A band-filling lower bound for the Hubbard model on the square lattice at n = 7/8

Spin-½ electrons move on an infinite two-dimensional lattice. The bond vectors, in the lattice basis, are (1,0), (0,1). Each site has four bonds.

  H = −Σ_bonds t T_ij + Σ_sites U d_i,

with T_ij = Σ_σ (c†_iσ c_jσ + h.c.), n_i = n_i↑ + n_i↓ and d_i = n_i↑ n_i↓. Here t = 1 and U = 4. There are n = 7/8 electrons per site, and e is the ground-state energy per site. How well does Pauli's principle for the Hubbard operators bound e?

Bounds are rounded outwards (lower ones down, upper ones up). Gaps and percentages come from the printed numbers.

All sites are equivalent, so a ground state averaged over lattice symmetries and spin rotations has ⟨n_iσ⟩ = 7/16. Split c_σ into ξ_σ = c_σ(1 − n_−σ) and η_σ = c_σ n_−σ. Their mean anticommutators are 9/16 and 7/16, with no cross term. On a site Σ_σ η†η = 2d and ξ†η = 0, so for any μ and λ, H − μN is a quadratic form in (ξ, η). Each level ε of the hopping matrix gives it the block [[ε − μ, ε − λ], [ε − λ, ε − μ + 2]]. Since 0 ≤ A†A ≤ {A, A†} for any sum A of these operators, the matching block of occupations lies between 0 and diag(9/16, 7/16). Its least energy f is the sum of the negative eigenvalues of that diagonal matrix times the form's block. They solve E² − τE + D = 0, with τ the product's trace and D its determinant. With both spins,
  e ≥ 0.875μ + 2 avg f(ε),
where avg is the mean over the levels.

The band is ε = −2 cos k₁ − 2 cos k₂. Let w sum the products of t over the walks of j steps from the origin to each site. By j:
    1: 1 on (−1,0), (0,−1), (0,1), (1,0). Σw² = 4.
    2: 4 on (0,0); 2 on (−1,−1), (−1,1), (1,−1), (1,1); 1 on (−2,0), (0,−2), (0,2), (2,0). Σw² = 36.
    3: 9 on (−1,0), (0,−1), (0,1), (1,0); 3 on (−2,−1), (−2,1), (−1,−2), (−1,2), (1,−2), (1,2), (2,−1), (2,1); 1 on (−3,0), (0,−3), (0,3), (3,0). Σw² = 400.
    4: 36 on (0,0); 24 on 4 sites; 16 on 4 sites; 6 on 4 sites; 4 on 8 sites; 1 on 4 sites. Σw² = 4900.
    5: 100 on 4 sites; 50 on 8 sites; 25 on 4 sites; 10 on 8 sites; 5 on 8 sites; 1 on 4 sites. Σw² = 63504.
    6: 400 on (0,0); 300 on 4 sites; 225 on 4 sites; 120 on 4 sites; 90 on 8 sites; 36 on 4 sites; 20 on 4 sites; 15 on 8 sites; 6 on 8 sites; 1 on 4 sites. Σw² = 853776.
The moment M_j = avg ε^j is (−1)^j w at the start, and M_2j = Σw². So M_2 = 4, M_4 = 36, M_6 = 400 and M_8 = 4900, and odd ones vanish.

A site's |t| add up to 4, so x = ε/4 lies in [−1, 1], and any polynomial p(x) ≤ f there gives a bound. It suffices that p ≤ 0, p ≤ τ and p² − τp + D ≥ 0, which exact root isolation confirms. The mean of x^j is M_j/4^j, shown rounded where it is long.
  μ = 0.4, λ = −0.4: τ = ε + 0.475, D = (63/640)ε − 0.196875, p = −1.788x² + 1.751x − 0.436, and 0.35 + 2(−0.436 − 1.788 × 0.25) gives e ≥ −1.4160.
  μ = 0.4, λ = −0.4: τ = ε + 0.475, D = (63/640)ε − 0.196875, p = 0.96x⁴ + 0.172x³ − 2.466x² + 1.67x − 0.338, and 0.35 + 2(−0.338 − 2.466 × 0.25 + 0.96 × 0.14063) gives e ≥ −1.2890.
  μ = 0.3, λ = −0.4: τ = ε + 0.575, D = (189/1280)ε − 4221/25600, p = −1.305x⁶ − 0.304x⁵ + 2.757x⁴ + 0.505x³ − 3.094x² + 1.584x − 0.236, and 0.2625 + 2(−0.236 − 3.094 × 0.25 + 2.757 × 0.14063 − 1.305 × 25/256) gives e ≥ −1.2360.
For the last, with each entry rounded from its exact value:
ε | τ | D | roots | f | p
−4 | −3.425 | −0.756 | −3.633, 0.208 | −3.633 | −3.663
−3 | −2.425 | −0.608 | −2.654, 0.229 | −2.654 | −2.665
−2 | −1.425 | −0.460 | −1.696, 0.271 | −1.696 | −1.703
−1 | −0.425 | −0.313 | −0.811, 0.386 | −0.811 | −0.823
0 | 0.575 | −0.165 | −0.210, 0.785 | −0.210 | −0.236
1 | 1.575 | −0.017 | −0.011, 1.586 | −0.011 | −0.015
2 | 2.575 | 0.130 | 0.052, 2.523 | 0 | −0.012
3 | 3.575 | 0.278 | 0.080, 3.495 | 0 | −0.007
4 | 4.575 | 0.426 | 0.095, 4.480 | 0 | −0.093

Upper bounds come from trial states. Uncorrelated sites, filled at random so as to minimize just the on-site terms, have energy 0. A Hartree–Fock state in a doubled cell (local spins up to 0.30, a net spin of 0.06 per site, densities that differ by up to 0.16 on equivalent sites) gives e ≤ −0.8858. Separate strips holding 7/8 of the bonds, in matrix-product states of bond dimension 120, give e ≤ −0.8957. A gap is the distance from a lower bound to −0.8957, relative to the energy 0.8957 gained over the uncorrelated sites.

Higher degrees use longer walks:
highest degree allowed | μ | λ | lower bound | gap | seconds
2 | 0.4 | −0.4 | −1.4160 | 58% | 0.2
4 | 0.4 | −0.4 | −1.2890 | 44% | 0.2
6 | 0.3 | −0.4 | −1.2360 | 38% | 0.2
8 | 0.41 | −0.43 | −1.2206 | 36% | 0.3
12 | 0.36 | −0.45 | −1.2068 | 35% | 0.4
16 | 0.34 | −0.45 | −1.2045 | 34% | 0.5
24 | 0.35 | −0.45 | −1.2037 | 34% | 0.9

Bounding the two parts of H separately gives −1.6222 for the free band (at degree 24) and 0 for the on-site term, a gap of 81%. The table's last row closes 58% of that. With λ = μ, so that no multiple of ξ†η = 0 is added to H − μ Σ c†c, degree 24 gives −1.3968 in place of −1.2037.

Anderson's bound instead spreads one cell of H − μN over equivalent terms of an operator h on the sites 01 02 10 11 12 21, numbered from 1, and takes its lowest level over all particle numbers. Sites are named by position, so 10 is the site at (1,0). The best weights, at μ = 1.09, round to
  h = −0.33(T_12 + T_25)/2 − (T_14 + T_45)/2 − 0.67(T_34 + T_46)/2 + 0.91(d_1 + d_5)/2 + 0.33 d_2 + 0.36(d_3 + d_6)/2 + 2.4 d_4 − 0.23(n_1 + n_5)/2 − 0.06 n_2 − 0.09(n_3 + n_6)/2 − 0.71 n_4.
With 0, 1, 2, … electrons the lowest levels are about 0.00, −1.32, −2.09, −2.25, −2.362, −2.365, −2.364, −2.26, −2.02, −1.75, −1.40, −0.27, 1.82. The proved minimum gives e ≥ −2.3651 + 1.09 × 0.875 ≥ −1.4114. A separate certificate, not shown, has less rounded coefficients, and its own minimum over all particle numbers gives −1.4100.
Below, n varies, and new upper bounds are from mean-field states.
n | separate parts | degree 24 | cluster | upper bound
1/4 | −0.8205 | −0.8033 | −0.9614 | −0.7533
1/2 | −1.3207 | −1.2158 | −1.4949 | −1.0622
3/4 | −1.5699 | −1.2889 | −1.5211 | −0.9956
7/8 | −1.6222 | −1.2037 | −1.4100 | −0.8957
1 | −1.6374 | −1.0257 | −1.2324 | −0.7969
The cluster never beats the degree-24 bound here.

Result: −1.2037 ≤ e ≤ −0.8957, a gap of 34%. The lower bound comes from band filling at degree 24, by a separate certificate that is not shown. The best mean-field energy found, −0.8858, is too high by 0.0099 to 0.3179.